# A lower bound from local energies: one C=C bond and one empty orbital of the molecule C=C1BC1

The molecule C₃H₅B (SMILES C=C1BC1, with its heavy atoms numbered from the left). Bond lengths in Å: C1–C2 1.32. We keep 4 electrons in 5 atom-centred combinations of RHF/cc-pVDZ orbitals, and freeze the other 24. They are 1 = sp(C1→C2), 2 = sp(C2→C1), 3 = p(C1), 4 = p(C2), 5 = p(B). Only the Coulomb integrals (pp|qq) and the larger exchange integrals (pq|pq) are kept, and the mean field of the others is included in h. Off-diagonal elements of h that are smaller than 20 millihartree are dropped.

H = Σ h_pq E_pq + ½ Σ (pq|rs) (E_pq E_rs − δ_qr E_ps), where E_pq = a†_p↑ a_q↑ + a†_p↓ a_q↓. It is defined by these rounded integrals, in units of 10 millihartree, with h_pq = h_qp and (pq|rs) = (qp|rs) = (rs|pq). Any others are zero.
h11 = −192, h22 = −197, h33 = −166, h44 = −170, h55 = −78, h12 = −64, h34 = −16, h45 = −10
(11|11) = 84, (11|22) = 57, (11|33) = 62, (11|44) = 42, (11|55) = 20, (22|22) = 87, (22|33) = 41, (22|44) = 65, (22|55) = 26, (33|33) = 60, (33|44) = 34, (33|55) = 18, (44|44) = 63, (44|55) = 29, (55|55) = 50
(13|13) = 8, (24|24) = 9

Proved bounds are rounded outwards, and the gaps between them come from the printed numbers. Means, estimates and other approximate numbers below are rounded one at a time, so a list of them can miss its exact total in the last digit, and one that shows as zero may just be small. The bounds and gains that are used to compare choices come from unrounded coefficients, so a proof with rounded ones can differ from them. Choices that are combined are tuned again together, so their gains do not simply add.

The aim is to bound the lowest energy E with two up and two down electrons from below, using only a guess at the sizes of the ground state's amplitudes.

## A trial state

For an upper bound use a Gutzwiller state ψ. Start from the determinant with these molecular orbitals, given as unnormalized combinations of orbitals 1 to 5:
two electrons in each of (1, 1, 0, 0, 0) and (0, 0, 4, 3, 1)
Expand it in occupations of the original orbitals, and multiply each term by g_p for every doubly occupied p, with g = (0.9, 0.9, 0.45, 0.95, 0.6).
Let z1 be the number of electrons in orbital 1 minus one, m1 its up electrons minus its down electrons, and so on. Summing exactly over the determinants of ψ gives, after rounding,
⟨z⟩ ≈ (0.00, 0.00, −0.09, −0.02, −0.89)
⟨z²⟩ ≈ (0.45, 0.45, 0.31, 0.34, 0.89)
The off-diagonal elements of h contribute −161.57 to its energy and the rest of H −409.70, both rounded up, so E ≤ −571.27.

## One square for each pair of determinants

Choose any positive number u_I for each determinant I. If H connects I and J by the element t, take the vector v = u_J |I⟩ ± u_I |J⟩, with the sign of t. The nonnegative operator |t| v v†/(u_I u_J) has that same element, and has |t| u_J/u_I and |t| u_I/u_J on its diagonal. Subtracting one of these for every such pair leaves a diagonal operator, with the values
e_I = H_II − Σ_J |H_IJ| u_J/u_I, summed over J ≠ I.
So E is at least the lowest of these local energies, which is Barta's inequality. The off-diagonal elements of H are the h_pq, for an electron that moves between p and q, and the exchange integrals (pq|pq), for two opposite spins that change places or a pair that moves. Measure the local energies from −441, the lowest H_II, and write a determinant by what each orbital holds.

Taking every u = 1 gives Gershgorin's bound.

The lowest local energies are those of these determinants, and of any with the same sum:
|↑↓↑↓0⟩: 0 − 2·64 − 2·16 − 10 = −170
|↑↓↓↑0⟩: 17 − 2·64 − 2·16 − 10 − 9 − 8 = −170
|20020⟩: 32 − 2·64 − 2·16 − 2·10 − 9 − 8 = −165
So E ≥ −441 − 170 = −611. The mean local energy, weighted by u², is about −59.00.
That mean is the energy of u itself when the signs are ignored, so no choice of u can give a bound above it.

## Improving the guess

Raising u for a determinant raises its own local energy and lowers its neighbours'. So u should grow where the local energy is lowest. Take u to be a product of factors g^f, like a Jastrow factor, where each f is a simple function of the occupations. These are the families to try:
- each orbital's charge: z1, z2, z3, z4, z5
- Gutzwiller factors: z1², z2², z3², z4², z5²
- spins across the strong hops: m1 m2
- charges across the strong hops: z1 z2
- both ends of a strong hop charged: z1² z2²
- other pairs of charges: z1 z3, z1 z4, z2 z3, z2 z4, z3 z4
- other coupled spins: m1 m3, m2 m4, m3 m4, m4 m5
A family is promising if it accounts for much of the variation in the local energy. So each round shows the share of its variance, weighted by u², that a least-squares fit gains from the family. But the bound depends only on the lowest local energies, so a family helps only if it tells those determinants from their neighbours. The last column is the lowest local energy with that family added, when all the g are tuned to make it highest (computed, not proved). We take the best by that column, for up to four rounds. After each choice we tune the g with a preference for values near 1, round them, and then adjust them in steps of 0.01 to raise the bound. That preference, as well as the rounding, can leave the bound below the value in the table.

## Round 1

| family | share of the variance | lowest local energy |
| --- | --- | --- |
| each orbital's charge | 33% | −162.3 |
| Gutzwiller factors | 9% | −157.8 |
| spins across the strong hops | 31% | −167.5 |
| charges across the strong hops | 32% | −167.8 |
| both ends of a strong hop charged | 1% | −167.5 |
| other pairs of charges | 8% | −161.6 |
| other coupled spins | 11% | −162.1 |

Take Gutzwiller factors. Tuning, rounding and adjusting the g gives
u = 0.99^(z1²) · 0.99^(z2²) · 1.09^(z3²) · 0.85^(z4²) · 3.05^(z5²)

The lowest local energies are those of these determinants, and of any with the same sum, where the ratios are shown rounded:
|↑↓↑↓0⟩: 0 − 128·0.9801 − 32·0.9265 − 10·0.2787 ≈ −157.89
|↑↓↓↑0⟩: 17 − 128·0.9801 − 32·0.9265 − 17·1.0000 − 10·0.2787 ≈ −157.89
|↑↓↑0↓⟩: 24 − 128·0.9801 − 10·3.5882 − 16·1.2824 ≈ −157.85
So E ≥ −441 − 157.89 = −598.89. The mean local energy, weighted by u², is about −51.14.

## Round 2

| family | share of the variance | lowest local energy |
| --- | --- | --- |
| each orbital's charge | 43% | −156.5 |
| spins across the strong hops | 19% | −157.8 |
| charges across the strong hops | 40% | −151.1 |
| both ends of a strong hop charged | 6% | −157.8 |
| other pairs of charges | 14% | −138.3 |
| other coupled spins | 18% | −154.8 |

Take other pairs of charges. Tuning, rounding and adjusting the g gives
u = 0.94^(z1²) · 0.94^(z2²) · 0.62^(z3²) · 0.66^(z4²) · 2.05^(z5²) · 1.21^(z1 z3) · 1.21^(z1 z4) · 1.33^(z2 z3) · 1.11^(z2 z4) · 0.58^(z3 z4)

The lowest local energies are those of these determinants, and of any with the same sum, where the ratios are shown rounded:
|↑↓↑↓0⟩: 0 − 128·0.8836 − 32·0.7055 − 10·0.3220 ≈ −138.90
|↑↓↓↑0⟩: 17 − 128·0.8836 − 32·0.7055 − 17·1.0000 − 10·0.3220 ≈ −138.90
|20↑0↓⟩: 71 − 128·1.2337 − 10·3.3859 − 16·1.1256 ≈ −138.78
So E ≥ −441 − 138.9 = −579.9. The mean local energy, weighted by u², is about −61.11.

## Round 3

| family | share of the variance | lowest local energy |
| --- | --- | --- |
| each orbital's charge | 58% | −136.5 |
| spins across the strong hops | 21% | −138.3 |
| charges across the strong hops | 57% | −137.2 |
| both ends of a strong hop charged | 6% | −138.3 |
| other coupled spins | 17% | −134.4 |

Take other coupled spins. Tuning, rounding and adjusting the g gives
u = 0.92^(z1²) · 0.98^(z2²) · 0.82^(z3²) · 1.15^(z4²) · 1.27^(z5²) · 1.14^(z1 z3) · 1.11^(z1 z4) · 1.25^(z2 z3) · 1.02^(z2 z4) · 0.51^(z3 z4) · 1.01^(m1 m3) · 1.05^(m2 m4) · 0.38^(m3 m4) · 0.81^(m4 m5)

The lowest local energies are those of these determinants, and of any with the same sum, where the ratios are shown rounded:
|↑↓↓0↑⟩: 32 − 64·0.9910 − 64·0.8368 − 10·2.7678 − 16·0.9336 − 8·1.0000 ≈ −135.59
|20020⟩: 32 − 128·0.92952 − 32·1.19274 − 20·0.39615 − 17·0.13511 ≈ −135.37
|↑0↓↓↑⟩: 40 − 64·0.9030 − 8·6.9252 − 10·3.1754 − 10·3.0521 ≈ −135.47
So E ≥ −441 − 135.6 = −576.6. The mean local energy, weighted by u², is about −73.05.

## Round 4

| family | share of the variance | lowest local energy |
| --- | --- | --- |
| each orbital's charge | 70% | −132.8 |
| spins across the strong hops | 7% | −134.3 |
| charges across the strong hops | 70% | −133.7 |
| both ends of a strong hop charged | 4% | −134.4 |

Take each orbital's charge. Tuning, rounding and adjusting the g gives
u = 0.94^(z1²) · 0.95^(z2²) · 0.91^(z3²) · 1.44^(z4²) · 0.79^(z5²) · 1.31^(z1 z3) · 1.38^(z1 z4) · 1.47^(z2 z3) · 1.28^(z2 z4) · 0.69^(z3 z4) · 1.05^(m2 m4) · 0.37^(m3 m4) · 0.8^(m4 m5) · 1.1^(z1) · 1.11^(z2) · 1.13^(z3) · 1.19^(z4) · 0.61^(z5)

The lowest local energies are those of these determinants, and of any with the same sum, where the ratios are shown rounded:
|↑↓↑0↓⟩: 24 − 64·0.9715 − 64·0.8208 − 10·3.0372 − 16·0.7923 ≈ −133.76
|00220⟩: 28 − 9·7.520 − 8·8.191 − 20·1.442 ≈ −134.05
|↑↓0↑↓⟩: 43 − 64·1.0427 − 64·0.8432 − 10·2.7017 − 16·1.2622 − 9·0.6400 − 10·0.3380 ≈ −134.05
So E ≥ −441 − 134.05 = −575.05. The mean local energy, weighted by u², is about −98.48.

## Where the slack is

The bound is about 3.78 below the upper bound. In ψ the squares account for 2.02 of that, and local energies above the lowest for 1.76. A perfect u would give about −572.88 (computed, not proved), which is the lowest energy if every off-diagonal element of H is made negative. That is E itself, to these digits, so the fermions' signs cost nothing here.

## Result

So −575.05 ≤ E ≤ −571.27 is proved for this Hamiltonian. The window is 3.78 wide (about 38 millihartree). Diagonalizing in floating point gives E ≈ −572.88, which isn't part of the proof.

# The same method for one C=C bond and one empty orbital of the molecule C=C1BC1 with its C1–C2 bond stretched to 1.70 Å

The molecule C₃H₅B (SMILES C=C1BC1, with its heavy atoms numbered from the left), with its C1–C2 bond stretched from 1.32 to 1.70 Å. We keep 4 electrons in 5 atom-centred combinations of RHF/cc-pVDZ orbitals, and freeze the other 24. They are 1 = sp(C1→C2), 2 = sp(C2→C1), 3 = p(C1), 4 = p(C2), 5 = p(B). Only the Coulomb integrals (pp|qq) and the larger exchange integrals (pq|pq) are kept, and the mean field of the others is included in h.

H = Σ h_pq E_pq + ½ Σ (pq|rs) (E_pq E_rs − δ_qr E_ps), where E_pq = a†_p↑ a_q↑ + a†_p↓ a_q↓. It is defined by these rounded integrals, in units of 10 millihartree, with h_pq = h_qp and (pq|rs) = (qp|rs) = (rs|pq). Any others are zero.
h11 = −176, h22 = −182, h33 = −149, h44 = −153, h55 = −75, h12 = −34, h34 = −10, h45 = −10
(11|11) = 75, (11|22) = 46, (11|33) = 56, (11|44) = 35, (11|55) = 18, (22|22) = 78, (22|33) = 34, (22|44) = 59, (22|55) = 26, (33|33) = 56, (33|44) = 28, (33|55) = 16, (44|44) = 60, (44|55) = 29, (55|55) = 49
(13|13) = 6, (24|24) = 7

The aim is to bound the lowest energy E with two up and two down electrons from below, using only a guess at the sizes of the ground state's amplitudes.

## A trial state

For an upper bound use a Gutzwiller state ψ. Start from the determinant with these molecular orbitals, given as unnormalized combinations of orbitals 1 to 5:
two electrons in each of (1, 1, 0, 0, 0) and (0, 0, 5, 3, 1)
Expand it in occupations of the original orbitals, and multiply each term by g_p for every doubly occupied p, with g = (0.8, 0.8, 0.3, 0.9, 0.6).
Summing exactly over the determinants of ψ gives, after rounding,
⟨z⟩ ≈ (0.00, 0.00, −0.04, −0.06, −0.89)
⟨z²⟩ ≈ (0.39, 0.39, 0.22, 0.27, 0.89)
The off-diagonal elements of h contribute −88.215 to its energy and the rest of H −388.395, both rounded up, so E ≤ −476.61.

## One square for each pair of determinants

The off-diagonal elements of H are the h_pq, for an electron that moves between p and q, and the exchange integrals (pq|pq), for two opposite spins that change places or a pair that moves. Measure the local energies from −415, the lowest H_II, and write a determinant by what each orbital holds.

Taking every u = 1 gives Gershgorin's bound.

The lowest local energies are those of these determinants, and of any with the same sum:
|↑↓↑↓0⟩: 0 − 2·34 − 3·10 = −98
|↑↓↓↑0⟩: 13 − 2·34 − 3·10 − 7 − 6 = −98
|20020⟩: 32 − 2·34 − 4·10 − 7 − 6 = −89
So E ≥ −415 − 98 = −513. The mean local energy, weighted by u², is about −13.76.

## Improving the guess

Take u to be a product of factors g^f, like a Jastrow factor, where each f is a simple function of the occupations. These are the families to try:
- each orbital's charge: z1, z2, z3, z4, z5
- Gutzwiller factors: z1², z2², z3², z4², z5²
- spins across the strong hops: m1 m2
- charges across the strong hops: z1 z2
- both ends of a strong hop charged: z1² z2²
- other pairs of charges: z1 z3, z1 z4, z2 z3, z2 z4, z4 z5
- other coupled spins: m1 m3, m2 m4, m3 m4, m4 m5
The last column is the lowest local energy with that family added, when all the g are tuned to make it highest (computed, not proved).

## Round 1

| family | share of the variance | lowest local energy |
| --- | --- | --- |
| each orbital's charge | 48% | −90.8 |
| Gutzwiller factors | 15% | −84.9 |
| spins across the strong hops | 20% | −93.6 |
| charges across the strong hops | 20% | −94.4 |
| both ends of a strong hop charged | 3% | −93.6 |
| other pairs of charges | 12% | −98.0 |
| other coupled spins | 7% | −87.8 |

Take Gutzwiller factors. Tuning, rounding and adjusting the g gives
u = 0.97^(z1²) · 0.97^(z2²) · 1.06^(z3²) · 0.84^(z4²) · 2.6^(z5²)

The lowest local energies are those of these determinants, and of any with the same sum, where the ratios are shown rounded:
|↑↓↑↓0⟩: 0 − 68·0.941 − 20·0.890 − 10·0.323 ≈ −85.02
|↑↓↓↑0⟩: 13 − 68·0.941 − 20·0.890 − 13·1.000 − 10·0.323 ≈ −85.02
|20020⟩: 32 − 68·1.0628 − 20·1.1231 − 13·1.0000 − 20·0.4579 ≈ −84.89
So E ≥ −415 − 85.02 = −500.02. The mean local energy, weighted by u², is about −8.49.

## Round 2

| family | share of the variance | lowest local energy |
| --- | --- | --- |
| each orbital's charge | 56% | −83.9 |
| spins across the strong hops | 9% | −84.9 |
| charges across the strong hops | 28% | −80.3 |
| both ends of a strong hop charged | 4% | −84.9 |
| other pairs of charges | 19% | −69.2 |
| other coupled spins | 9% | −82.8 |

Take other pairs of charges. Tuning, rounding and adjusting the g gives
u = 0.89^(z1²) · 0.89^(z2²) · 0.77^(z3²) · 0.76^(z4²) · 2.04^(z5²) · 1.36^(z1 z3) · 1.58^(z1 z4) · 1.64^(z2 z3) · 1.4^(z2 z4) · 0.93^(z4 z5)

The lowest local energies are those of these determinants, and of any with the same sum, where the ratios are shown rounded:
|↑↓↑↓0⟩: 0 − 68·0.7921 − 10·0.6292 − 10·0.5442 − 10·0.3725 ≈ −69.32
|↑↓↓↑0⟩: 13 − 68·0.7921 − 13·1.0000 − 10·0.6292 − 10·0.5442 − 10·0.3725 ≈ −69.32
|200↑↓⟩: 45 − 68·1.047 − 10·1.881 − 10·1.477 − 10·0.725 − 6·0.372 ≈ −69.26
So E ≥ −415 − 69.33 = −484.33. The mean local energy, weighted by u², is about −2.94.

## Round 3

| family | share of the variance | lowest local energy |
| --- | --- | --- |
| each orbital's charge | 44% | −67.5 |
| spins across the strong hops | 10% | −69.2 |
| charges across the strong hops | 38% | −68.9 |
| both ends of a strong hop charged | 8% | −69.2 |
| other coupled spins | 9% | −66.6 |

Take other coupled spins. Tuning, rounding and adjusting the g gives
u = 0.88^(z1²) · 0.93^(z2²) · 0.84^(z3²) · 1.26^(z4²) · 1.72^(z5²) · 1.53^(z1 z3) · 1.39^(z1 z4) · 1.86^(z2 z3) · 1.25^(z2 z4) · 0.97^(z4 z5) · 1.01^(m1 m3) · 1.05^(m2 m4) · 0.55^(m3 m4) · 0.72^(m4 m5)

The lowest local energies are those of these determinants, and of any with the same sum, where the ratios are shown rounded:
|↑↓↑↓0⟩: 0 − 68·0.7717 − 10·0.5659 − 10·0.5324 − 10·0.3837 ≈ −67.30
|↑↓↑0↓⟩: 23 − 34·0.90105 − 10·2.60606 − 34·0.72868 − 10·0.87310 ≈ −67.20
|20020⟩: 32 − 68·0.9039 − 20·1.2326 − 20·0.5590 − 7·0.1408 − 6·0.1496 ≈ −67.18
So E ≥ −415 − 67.3 = −482.3. The mean local energy, weighted by u², is about −11.50.

## Round 4

| family | share of the variance | lowest local energy |
| --- | --- | --- |
| each orbital's charge | 50% | −64.7 |
| spins across the strong hops | 5% | −66.1 |
| charges across the strong hops | 44% | −66.4 |
| both ends of a strong hop charged | 5% | −66.6 |

Take each orbital's charge. Tuning, rounding and adjusting the g gives
u = 0.9^(z1²) · 0.89^(z2²) · 0.93^(z3²) · 1.33^(z4²) · 0.73^(z5²) · 1.37^(z1 z3) · 1.54^(z1 z4) · 1.72^(z2 z3) · 1.4^(z2 z4) · 0.91^(z4 z5) · 1.02^(m1 m3) · 1.05^(m2 m4) · 0.47^(m3 m4) · 0.92^(m4 m5) · 1.16^(z1) · 1.2^(z2) · 1.2^(z3) · 1.15^(z4) · 0.52^(z5)

The lowest local energies are those of these determinants, and of any with the same sum, where the ratios are shown rounded:
|↑↓↑↓0⟩: 0 − 34·0.77369 − 34·0.72297 − 10·0.57163 − 10·0.51543 − 10·0.36876 ≈ −65.44
|↑↓↓0↑⟩: 29 − 34·0.9297 − 10·2.4597 − 34·0.7180 − 10·0.7801 − 6·1.0000 ≈ −65.42
|20020⟩: 32 − 68·0.935 − 20·1.183 − 20·0.419 − 6·0.153 − 7·0.129 ≈ −65.44
So E ≥ −415 − 65.45 = −480.45. The mean local energy, weighted by u², is about −45.46.

## Where the slack is

The bound is about 3.84 below the upper bound. In ψ the squares account for 2.41 of that, and local energies above the lowest for 1.43. A perfect u would give about −478.58 (computed, not proved), which is the lowest energy if every off-diagonal element of H is made negative. The rest of the way to E is the price of ignoring the signs, which can't all be favourable around every loop of moves.

## Result

So −480.45 ≤ E ≤ −476.61 is proved for this Hamiltonian. The window is 3.84 wide (about 38 millihartree). Diagonalizing in floating point gives E ≈ −478.57, which isn't part of the proof.

# The same method for 4 electrons in 5 orbitals of the molecule C=C1BC1 with its C1–C2 bond stretched to 2.80 Å

The molecule C₃H₅B (SMILES C=C1BC1, with its heavy atoms numbered from the left), with its C1–C2 bond stretched from 1.32 to 2.80 Å. Its heavy atoms lie in the xy plane. Bond lengths in Å: C2–B 1.50. We keep 4 electrons in 5 atom-centred combinations of RHF/cc-pVDZ orbitals, and freeze the other 24. They are 1 = sp(C1), 2 = pz(C2), 3 = pz(B), 4 = pz(C1), 5 = p(C2). Only the Coulomb integrals (pp|qq) and the larger exchange integrals (pq|pq) are kept, and the mean field of the others is included in h.

H = Σ h_pq E_pq + ½ Σ (pq|rs) (E_pq E_rs − δ_qr E_ps), where E_pq = a†_p↑ a_q↑ + a†_p↓ a_q↓. It is defined by these rounded integrals, in units of 10 millihartree, with h_pq = h_qp and (pq|rs) = (qp|rs) = (rs|pq). Any others are zero.
h11 = −143, h22 = −117, h33 = −78, h44 = −121, h55 = −109, h15 = −11, h23 = −11, h24 = −2
(11|11) = 64, (11|22) = 21, (11|33) = 14, (11|44) = 54, (11|55) = 24, (22|22) = 57, (22|33) = 30, (22|44) = 18, (22|55) = 53, (33|33) = 49, (33|44) = 12, (33|55) = 30, (44|44) = 61, (44|55) = 20, (55|55) = 61
(14|14) = 7, (25|25) = 3

The aim is to bound the lowest energy E with two up and two down electrons from below, using only a guess at the sizes of the ground state's amplitudes.

## A trial state

For an upper bound use a Gutzwiller state ψ. Start from the determinant with these molecular orbitals, given as unnormalized combinations of orbitals 1 to 5:
two electrons in each of (20, 0, 0, 0, 3) and (0, 20, 13, 1, 0)
Expand it in occupations of the original orbitals, and multiply each term by g_p for every doubly occupied p, with g = (0.75, 0.7, 0.6, 0.9, 0.75).
Summing exactly over the determinants of ψ gives, after rounding,
⟨z⟩ ≈ (0.93, 0.30, −0.31, −0.99, −0.93)
⟨z²⟩ ≈ (0.93, 0.40, 0.40, 0.99, 0.93)
The off-diagonal elements of h contribute −28.08 to its energy and the rest of H −310.79, both rounded up, so E ≤ −338.87.

## One square for each pair of determinants

The off-diagonal elements of H are the h_pq, for an electron that moves between p and q, and the exchange integrals (pq|pq), for two opposite spins that change places or a pair that moves. Measure the local energies from −317, the lowest H_II, and write a determinant by what each orbital holds.

Taking every u = 1 gives Gershgorin's bound.

The lowest local energies are those of these determinants, and of any with the same sum:
|2↑↓00⟩: 0 − 4·11 − 7 − 2 = −53
|22000⟩: 2 − 4·11 − 7 − 2·2 − 3 = −56
|↑20↓0⟩: 8 − 3·11 − 7 − 3 − 2 = −37
So E ≥ −317 − 56 = −373. The mean local energy, weighted by u², is about 18.44.

## Improving the guess

Take u to be a product of factors g^f, like a Jastrow factor, where each f is a simple function of the occupations. These are the families to try:
- each orbital's charge: z1, z2, z3, z4, z5
- Gutzwiller factors: z1², z2², z3², z4², z5²
- spins across the strong hops: m1 m5, m2 m3
- charges across the strong hops: z1 z5, z2 z3
- both ends of a strong hop charged: z1² z5², z2² z3²
- other pairs of charges: z1 z2, z1 z4, z2 z5, z3 z5, z4 z5
- other coupled spins: m1 m4, m2 m4, m2 m5
The last column is the lowest local energy with that family added, when all the g are tuned to make it highest (computed, not proved).

## Round 1

| family | share of the variance | lowest local energy |
| --- | --- | --- |
| each orbital's charge | 45% | −35.3 |
| Gutzwiller factors | 24% | −44.3 |
| spins across the strong hops | 5% | −48.3 |
| charges across the strong hops | 0% | −41.8 |
| both ends of a strong hop charged | 7% | −45.4 |
| other pairs of charges | 57% | −37.0 |
| other coupled spins | 5% | −54.5 |

Take each orbital's charge. Tuning, rounding and adjusting the g gives
u = 1.69^(z1) · 1.08^(z2) · 0.92^(z3) · 0.75^(z4) · 0.79^(z5)

The lowest local energies are those of these determinants, and of any with the same sum, where the ratios are shown rounded:
|2↑↓00⟩: 0 − 11·1.173913 − 22·0.467456 − 11·0.851852 − 2·0.694444 − 7·0.196947 ≈ −35.33
|↑↑0↓↓⟩: 17 − 11·2.139 − 10·1.000 − 11·0.852 − 11·0.467 − 2·1.440 − 2·0.694 ≈ −35.31
|0↑02↓⟩: 39 − 7·5.0775 − 11·2.1392 − 11·0.8519 − 3·1.0000 − 2·1.4400 ≈ −35.32
So E ≥ −317 − 35.34 = −352.34. The mean local energy, weighted by u², is about 1.34.

## Round 2

| family | share of the variance | lowest local energy |
| --- | --- | --- |
| Gutzwiller factors | 21% | −32.0 |
| spins across the strong hops | 14% | −33.1 |
| charges across the strong hops | 9% | −33.2 |
| both ends of a strong hop charged | 6% | −33.2 |
| other pairs of charges | 42% | −30.3 |
| other coupled spins | 5% | −34.6 |

Take other pairs of charges. Tuning, rounding and adjusting the g gives
u = 1.9^(z1) · 1.1^(z2) · 0.85^(z3) · 0.88^(z4) · 0.64^(z5) · 1.08^(z1 z2) · 0.75^(z1 z4) · 0.68^(z2 z5) · 0.55^(z3 z5) · 0.96^(z4 z5)

The lowest local energies are those of these determinants, and of any with the same sum, where the ratios are shown rounded:
|2↑↓00⟩: 0 − 11·1.130 − 11·0.885 − 22·0.263 − 7·0.233 − 2·0.394 ≈ −30.37
|↑↑↓↓0⟩: 7 − 11·1.047 − 11·0.955 − 7·1.000 − 11·0.337 − 2·1.765 − 2·0.567 ≈ −30.39
|02020⟩: 31 − 7·5.011 − 22·1.032 − 3·1.203 ≈ −30.39
So E ≥ −317 − 30.4 = −347.4. The mean local energy, weighted by u², is about 1.05.

## Round 3

| family | share of the variance | lowest local energy |
| --- | --- | --- |
| Gutzwiller factors | 23% | −23.7 |
| spins across the strong hops | 11% | −24.7 |
| charges across the strong hops | 0% | −26.3 |
| both ends of a strong hop charged | 2% | −25.2 |
| other coupled spins | 7% | −29.5 |

Take Gutzwiller factors. Tuning, rounding and adjusting the g gives
u = 1.12^(z1) · 1.53^(z2) · 1.04^(z3) · 0.75^(z4) · 0.75^(z5) · 1.01^(z1 z2) · 0.43^(z1 z4) · 0.95^(z2 z5) · 1.13^(z3 z5) · 1.47^(z4 z5) · 0.55^(z1²) · 0.84^(z2²) · 0.78^(z3²) · 0.77^(z4²) · 1.43^(z5²)

The lowest local energies are those of these determinants, and of any with the same sum, where the ratios are shown rounded:
|22000⟩: 2 − 22·0.864 − 22·0.207 − 7·0.203 − 4·0.209 − 3·0.085 ≈ −24.07
|↑0↓↑↓⟩: 13 − 11·1.3661 − 11·1.1047 − 11·0.5599 − 2·1.8700 ≈ −24.08
|↑0↑↓↓⟩: 20 − 11·1.3661 − 11·1.1047 − 7·1.0000 − 11·0.5599 − 2·1.8700 ≈ −24.08
So E ≥ −317 − 24.08 = −341.08. The mean local energy, weighted by u², is about −5.81.

## Round 4

| family | share of the variance | lowest local energy |
| --- | --- | --- |
| spins across the strong hops | 7% | −23.7 |
| charges across the strong hops | 0% | −23.7 |
| both ends of a strong hop charged | 1% | −23.7 |
| other coupled spins | 3% | −23.7 |

None of these beats the previous table's best by more than 2 millihartree, so stop.

## Where the slack is

The bound is about 2.21 below the upper bound. In ψ the squares account for 2.03 of that, and local energies above the lowest for 0.17. Rounding accounts for the remaining 0.01. A perfect u would give about −340.40 (computed, not proved), which is the lowest energy if every off-diagonal element of H is made negative. That is E itself, to these digits, so the fermions' signs cost nothing here.

## Result

So −341.08 ≤ E ≤ −338.87 is proved for this Hamiltonian. The window is 2.21 wide (about 22 millihartree). Diagonalizing in floating point gives E ≈ −340.40, which isn't part of the proof.